A lower bound on the ¹D energy of Sb⁴³⁺ from three moments of the distance between electrons

In Sb⁴³⁺, N = 8 electrons move around a fixed nucleus of charge Z = 51. In atomic units their nonrelativistic Hamiltonian is H = Σ h_i + Σ 1/r_ij, with h = −½∇² − Z/r and the second sum over the 28 pairs. We bound E, the lowest energy with total spin S = 0, orbital angular momentum L = 2 and even parity, in the continuum and not just in a basis set. H conserves those and the z components of S and L, so we fix them all. States and levels of H always mean those of this sector. Working is shown rounded, but the final bounds have been verified in interval arithmetic from the exact integrals. Bounds on E are rounded outwards, and the windows between them come from the printed numbers. Some other working uses unrounded values, so its last digits may not match, and a number printed as zero may only be small.

Shells and pairs
The levels of h are −Z²/2n², which is −1300.5 for the K shell (1s) and −325.125 for the L shell (2s and 2p). Call everything orthogonal to them external, or X. There h ≥ −Z²/18 = −144.5. The lowest occupation of the shells is K²L⁶, with a one-electron energy of −(7/4)Z² = −4551.75. Its only ¹D term comes from the configuration 1s² 2s² 2p⁴.

The mean of any function of r₁₂ in a pair state is a combination of the direct and exchange radial integrals F^k and G^k of its k-th Legendre component. For Z = 1 these are:
integral | r₁₂ | 1/r₁₂ | 1/r₁₂²
F⁰(1s,1s) | 35/16 | 5/8 | 2/3
F⁰(1s,2s) | 1007/162 | 17/81 | 0.09007
G⁰(1s,2s) | −896/19683 | 16/729 | 512/10935
F⁰(1s,2p) | 2549/486 | 59/243 | 0.08833
G¹(1s,2p) | −896/2187 | 112/2187 | 256/3645
F⁰(2s,2s) | 2167/256 | 77/512 | 4/105
F⁰(2s,2p) | 2001/256 | 83/512 | 17/420
G¹(2s,2p) | −837/256 | 45/512 | 3/56
F⁰(2p,2p) | 1815/256 | 93/512 | 11/210
F²(2p,2p) | −165/256 | 45/512 | 2/21

They scale as 1/Z, Z and Z². Here are the pair states at Z = 51, with the mean number of pairs that the ¹D term has in each.
pair | number | integrals | ⟨r₁₂⟩ | ⟨1/r₁₂⟩ | ⟨1/r₁₂²⟩
1s² ¹S | 1 | F⁰ | 0.04289 | 31.88 | 1734
1s2s ¹S | 1 | F⁰ + G⁰ | 0.1210 | 11.82 | 356.0
1s2s ³S | 3 | F⁰ − G⁰ | 0.1228 | 9.584 | 112.5
1s2p ¹P° | 2 | F⁰ + (1/3)G¹ | 0.1002 | 13.25 | 290.6
1s2p ³P° | 6 | F⁰ − (1/3)G¹ | 0.1055 | 11.51 | 168.9
2s² ¹S | 1 | F⁰ | 0.1660 | 7.670 | 99.09
2s2p ¹P° | 2 | F⁰ + (1/3)G¹ | 0.1319 | 9.762 | 151.7
2s2p ³P° | 6 | F⁰ − (1/3)G¹ | 0.1746 | 6.773 | 58.83
2p² ¹S | 1/3 | F⁰ + (2/5)F² | 0.1340 | 11.06 | 235.3
2p² ³P | 3 | F⁰ − (1/5)F² | 0.1415 | 8.367 | 86.70
2p² ¹D | 8/3 | F⁰ + (1/25)F² | 0.1385 | 9.443 | 146.2
The pairs 2s² ¹S and 2p² ¹S have the same symmetry. The element between them, −G¹(2s,2p)/√3, is 0.03701 for r₁₂ and −2.588 for 1/r₁₂.

The upper bound
Summed over the pairs, the repulsion is 31.88 + 11.82 + 3·9.584 + 2·13.25 + 6·11.51 + 7.670 + 2·9.762 + 6·6.773 + (1/3)·11.06 + 3·8.367 + (8/3)·9.443 = 289.8, so the hydrogenic state has the energy −4261.9. With Z − q in place of Z in its orbitals, it has −(7/4)(Z² − q²) + 5.683(Z − q). That is least at q = 1.62, and gives E ≤ −4266.5. Hydrogenic orbitals with the separate charges 50.6 for 1s, 49.1 for 2s and 47.7 for 2p, made orthogonal in order of n, give E ≤ −4269.1.

A first lower bound
Bazley's inequality says that 1/r₁₂ ≥ Π(Π r₁₂ Π)⁻¹Π for any projector Π on pair states. For each pair we may choose Π according to where the other electrons are, since that commutes with everything that acts on the pair. Take Π to project on the KK, KL or LL pair states, whichever makes the number of K electrons 2. The resulting Hamiltonian conserves the occupation of the shells. With two K electrons, each pair within the K and L shells keeps a repulsion of 1/⟨r₁₂⟩. The exception is 2s² ¹S with 2p² ¹S, whose 2 × 2 matrix has to be inverted. That gives them 6.421 and 7.955, with −1.774 between them. All other pairs keep nothing.

In K²L⁶ the repulsion kept is 23.31 + 8.265 + 3·8.145 + 2·9.984 + 6·9.477 + 6.421 + 2·7.582 + 6·5.726 + (1/3)·7.955 + 3·7.065 + (8/3)·7.220 = 231.9, which gives an energy of −4319.9. In K²L⁵X, the K and L electrons must have spin 1/2. Of such terms, 1s² 2s² 2p³ ²D° keeps the least repulsion, 23.31 + 8.265 + 3·8.145 + (3/2)·9.984 + (9/2)·9.477 + 6.421 + (3/2)·7.582 + (9/2)·5.726 + (3/2)·7.065 + (3/2)·7.220 = 178.6. In the same way, each other occupation that occurs in the sector has a floor under its energy.
occupation | one-electron energy ≥ | lowest term | repulsion kept | floor
K²L⁵X | −4371.1 | 1s² 2s² 2p³ ²D° | 178.6 | −4192.5
K²L⁴X² | −4190.5 | 1s² 2s² 2p² with 1s² 2p⁴ ³P | 132.6 | −4057.9
KL⁶X | −3395.8 | – | 0 | −3395.8
KL⁵X² | −3215.1 | – | 0 | −3215.1
L⁷X | −2420.4 | – | 0 | −2420.4
L⁶X² | −2239.8 | – | 0 | −2239.8
Of the remaining occupations that symmetry doesn't rule out, K²L³X³ has the lowest floor, −3916.1.
Every floor is higher, so E ≥ −4319.9.

Spending the spare energy
The other occupations have energy to spare, and we can trade it for more repulsion in the lowest one. Write V = 1/r₁₂, W = Π(Π r₁₂ Π)⁻¹Π and Q = 1 − Π. Bazley's inequality loses Δ = ΠVΠ − W. For any operator Y, expanding (1 − r₁₂Y)†V(1 − r₁₂Y) ≥ 0 gives V ≥ Y + Y† − Y†r₁₂Y. With Y = (1 − τ)W + τVΠ, that is V ≥ ΠVΠ − (1 − τ)²Δ + τ(QVΠ + ΠVQ). The last term takes the pair out of Π, and we remove it by completing a square with any κ > 0:
V ≥ ΠVΠ − (1 − τ)²Δ − τ²σ²/κ − κQ, where σ² = ΠV²Π − (ΠVΠ)².
The best τ is Δκ/(Δκ + σ²), which recovers τΔ. In return, a pair that is outside Π now attracts with strength κ. We use this only where the other electrons' shells are those of K²L⁶ less a pair in Π, with its own κ and τ for KK, KL and LL pairs, and keep Bazley's inequality elsewhere.

For example, 1s2p ³P° has Δ = 11.51 − 1/0.1055 = 2.04 and σ² = 168.9 − 11.51² = 36.3. For small κ a class of pairs recovers about κΔ²/σ². Summed over the pairs:
pairs | Δ | σ² | Δ²/σ²
KK | 8.56 | 718 | 0.10
KL | 26.6 | 726 | 0.98
LL | 22.8 | 462 | 1.1

Each other occupation pays for every pair whose removal leaves the same shells as removing a pair from K²L⁶. Its spare energy, the height of its floor above −4319.9, has to cover both that payment and the gain in the bound.
occupation | spare energy | payment
K²L⁵X | 127.4 | 2κ_KL + 5κ_LL
K²L⁴X² | 261.9 | κ_LL
KL⁶X | 924.1 | κ_KK + 6κ_KL
KL⁵X² | 1105 | κ_KL
L⁷X | 1899 | 7κ_KK
L⁶X² | 2080 | κ_KK

The occupation with the least to spare for each payment is K²L⁵X. A unit of its spare energy buys at first 0.98/2 = 0.49 from KL pairs or 1.1/5 = 0.22 from LL pairs. It pays nothing for KK pairs, so only the other occupations limit κ_KK. We optimize the prices in several forms, to two digits, and note which occupation has the least left over.
form | κ_KK | κ_KL | κ_LL | least left over | gain
all equal | 15 | 15 | 15 | K²L⁵X | 20.4
only KK pairs | 270 | 0 | 0 | L⁷X | 6.5
only KK and KL pairs | 260 | 51 | 0 | K²L⁵X | 23.8
only KK and LL pairs | 260 | 0 | 21 | K²L⁵X | 18.1
all free | 260 | 29 | 8.4 | K²L⁵X | 26.9

The proof
KK pairs: σ²/κ is 718/260 = 2.76, so take τ = 0.76 ≈ 8.56/(8.56 + 2.76). The loss is 0.24²·8.56 + 0.76²·2.76 = 2.09.
KL pairs: σ²/κ is 726/29 = 25.0, so take τ = 0.52 ≈ 26.6/(26.6 + 25.0). The loss is 0.48²·26.6 + 0.52²·25.0 = 12.9.
LL pairs: σ²/κ is 462/8.4 = 55.0, so take τ = 0.29 ≈ 22.8/(22.8 + 55.0). The loss is 0.71²·22.8 + 0.29²·55.0 = 16.1.
So K²L⁶ keeps a repulsion of 289.8 − 31.1 = 258.7, for an energy of −4293.0. After paying, the lowest other floors are −4192.5 − 2·29 − 5·8.4 = −4292.5 for K²L⁵X, −2420.4 − 7·260 = −4240.4 for L⁷X and −4057.9 − 8.4 = −4066.3 for K²L⁴X².

Result
−4293.1 ≤ E ≤ −4269.1. The window of 24.0 is 8.3% of the hydrogenic state's repulsion, where Bazley's inequality alone left 50.8.